Kerr modes with hopping on an infinite three-leg ladder

The a are boson annihilation operators, with no limit on the numbers n = a†a. H is the sum of h over all shifts of the site numbers by multiples of 3. Enclose the ground-state energy per cell, e₀, for
  (a) h = 4a₁†a₁ + 4a₂†a₂ + 4a₃†a₃ + 2a₁†²a₁² + 3a₂†²a₂² + 2a₃†²a₃² − (a₂†a₁ + a₄†a₁ + 12a₁² + a₃†a₂ + a₅†a₂ + a₆†a₃ + 12a₃² + h.c.)
  (b) h = a₁†a₁ + a₃†a₃ + 3a₁†²a₁² + 3a₂†²a₂² + 3a₃†²a₃² − (2a₂†a₁ + 2a₄†a₁ + 2a₃†a₂ + 4a₅†a₂ + 8a₂² + 2a₆†a₃ + h.c.)
  (c) h = 3a₁†²a₁² + a₂†²a₂² + 3a₃†²a₃² − (2a₂†a₁ + 3a₄†a₁ + 2a₁² + 2a₃†a₂ + 3a₅†a₂ + 8a₂² + 3a₆†a₃ + 2a₃² + h.c.)
  (d) h = −4a₁†a₁ − 4a₂†a₂ − 4a₃†a₃ + 2a₁†²a₁² + a₂†²a₂² + 2a₃†²a₃² − (4a₂†a₁ + a₄†a₁ + 2a₁² + 4a₃†a₂ + a₅†a₂ + 2a₂² + a₆†a₃ + 2a₃² + h.c.)

Bounds are rounded outwards (lower ones down, upper ones up). Percentages come from the rounded numbers as printed.

(a) With |A|² = A†A, put each term that changes the n's into a square:
  |a₁ − a₂|² = a₁†a₁ + a₂†a₂ − (a₂†a₁ + h.c.)
  |a₁ − a₄|² = a₁†a₁ + a₄†a₄ − (a₄†a₁ + h.c.)
  |a₂ − a₃|² = a₂†a₂ + a₃†a₃ − (a₃†a₂ + h.c.)
  |a₂ − a₅|² = a₂†a₂ + a₅†a₅ − (a₅†a₂ + h.c.)
  |a₃ − a₆|² = a₃†a₃ + a₆†a₆ − (a₆†a₃ + h.c.)
  2|−6 + a₁²|² = 72 + 2a₁†²a₁² − (12a₁² + h.c.)
  2|−6 + a₃²|² = 72 + 2a₃†²a₃² − (12a₃² + h.c.)
Since a†²a² = n(n − 1), what is left, up to shifts, is −144 and a function of each whole number n:
  n₁ ≥ 0, at n₁ = 0
  3n₂(n₂ − 1) ≥ 0, at n₂ = 0
  n₃ ≥ 0, at n₃ = 0
The squares are nonnegative, so adding all this gives e₀ ≥ −144.

For an upper bound, take coherent states with α = (2.4, 0.8, 2.4) in every cell, which replace each a and a† by its α. Then ⟨h⟩ = 4·5.76 + 4·0.64 + 4·5.76 + 2·33.1776 + 3·0.4096 + 2·33.1776 − 2·1.92 − 2·5.76 − 24·5.76 − 2·1.92 − 2·0.64 − 2·5.76 − 24·5.76 = −125.9008.

Hence −144 ≤ e₀ ≤ −125.9008, a gap of 14% of the trial energy's depth below the vacuum (at 0).

(b) Take
  (1/3)|3a₁ − 2a₂|² = 3a₁†a₁ + (4/3)a₂†a₂ − (2a₂†a₁ + h.c.)
  2|a₁ − a₄|² = 2a₁†a₁ + 2a₄†a₄ − (2a₄†a₁ + h.c.)
  (1/3)|2a₂ − 3a₃|² = (4/3)a₂†a₂ + 3a₃†a₃ − (2a₃†a₂ + h.c.)
  4|a₂ − a₅|² = 4a₂†a₂ + 4a₅†a₅ − (4a₅†a₂ + h.c.)
  2|a₃ − a₆|² = 2a₃†a₃ + 2a₆†a₆ − (2a₆†a₃ + h.c.)
  (4/9)|−9 + 2a₂²|² = 36 + (16/9)a₂†²a₂² − (8a₂² + h.c.)
What is left, up to shifts, is −36 and
  3n₁(n₁ − 1) − 6n₁ ≥ −6, at n₁ = 1
  (11/9)n₂(n₂ − 1) − (32/3)n₂ ≥ −260/9, at n₂ = 5
  3n₃(n₃ − 1) − 6n₃ ≥ −6, at n₃ = 1
So e₀ ≥ −692/9 ≥ −76.8889.

For an upper bound, take coherent states with α = (1, 2, 1) in every cell. Then ⟨h⟩ = 1 + 1 + 3 + 3·16 + 3 − 4·2 − 4 − 4·2 − 8·4 − 16·4 − 4 = −64.

Hence −76.8889 ≤ e₀ ≤ −64, a gap of 20% of the trial energy's depth below the vacuum (at 0).

(c) Take
  |2a₁ − a₂|² = 4a₁†a₁ + a₂†a₂ − (2a₂†a₁ + h.c.)
  3|a₁ − a₄|² = 3a₁†a₁ + 3a₄†a₄ − (3a₄†a₁ + h.c.)
  |a₂ − 2a₃|² = a₂†a₂ + 4a₃†a₃ − (2a₃†a₂ + h.c.)
  3|a₂ − a₅|² = 3a₂†a₂ + 3a₅†a₅ − (3a₅†a₂ + h.c.)
  3|a₃ − a₆|² = 3a₃†a₃ + 3a₆†a₆ − (3a₆†a₃ + h.c.)
  |−2 + a₁²|² = 4 + a₁†²a₁² − (2a₁² + h.c.)
  (2/3)|−12 + a₂²|² = 96 + (2/3)a₂†²a₂² − (8a₂² + h.c.)
  |−2 + a₃²|² = 4 + a₃†²a₃² − (2a₃² + h.c.)
What is left, up to shifts, is −104 and
  2n₁(n₁ − 1) − 10n₁ ≥ −18, at n₁ = 3
  (1/3)n₂(n₂ − 1) − 8n₂ ≥ −52, at n₂ = 12
  2n₃(n₃ − 1) − 10n₃ ≥ −18, at n₃ = 3
So e₀ ≥ −192.

For an upper bound, take coherent states with α = (1.5, 3.5, 1.5) in every cell. Then ⟨h⟩ = 3·5.0625 + 150.0625 + 3·5.0625 − 4·5.25 − 6·2.25 − 4·2.25 − 4·5.25 − 6·12.25 − 16·12.25 − 6·2.25 − 4·2.25 = −176.0625.

Hence −192 ≤ e₀ ≤ −176.0625, a gap of 9.1% of the trial energy's depth below the vacuum (at 0).

(d) Take
  (2/3)|3a₁ − 2a₂|² = 6a₁†a₁ + (8/3)a₂†a₂ − (4a₂†a₁ + h.c.)
  |a₁ − a₄|² = a₁†a₁ + a₄†a₄ − (a₄†a₁ + h.c.)
  (2/3)|2a₂ − 3a₃|² = (8/3)a₂†a₂ + 6a₃†a₃ − (4a₃†a₂ + h.c.)
  |a₂ − a₅|² = a₂†a₂ + a₅†a₅ − (a₅†a₂ + h.c.)
  |a₃ − a₆|² = a₃†a₃ + a₆†a₆ − (a₆†a₃ + h.c.)
  (1/2)|−4 + a₁²|² = 8 + (1/2)a₁†²a₁² − (2a₁² + h.c.)
  (2/7)|−7 + a₂²|² = 14 + (2/7)a₂†²a₂² − (2a₂² + h.c.)
  (1/2)|−4 + a₃²|² = 8 + (1/2)a₃†²a₃² − (2a₃² + h.c.)
What is left, up to shifts, is −30 and
  (3/2)n₁(n₁ − 1) − 12n₁ ≥ −30, at n₁ = 4
  (5/7)n₂(n₂ − 1) − (34/3)n₂ ≥ −152/3, at n₂ = 8
  (3/2)n₃(n₃ − 1) − 12n₃ ≥ −30, at n₃ = 4
So e₀ ≥ −422/3 ≥ −140.6667.

For an upper bound, take coherent states with α = (2, 3, 2) in every cell. Then ⟨h⟩ = −4·4 − 4·9 − 4·4 + 2·16 + 81 + 2·16 − 8·6 − 2·4 − 4·4 − 8·6 − 2·9 − 4·9 − 2·4 − 4·4 = −121.

Hence −140.6667 ≤ e₀ ≤ −121, a gap of 16% of the trial energy's depth below the vacuum (at 0).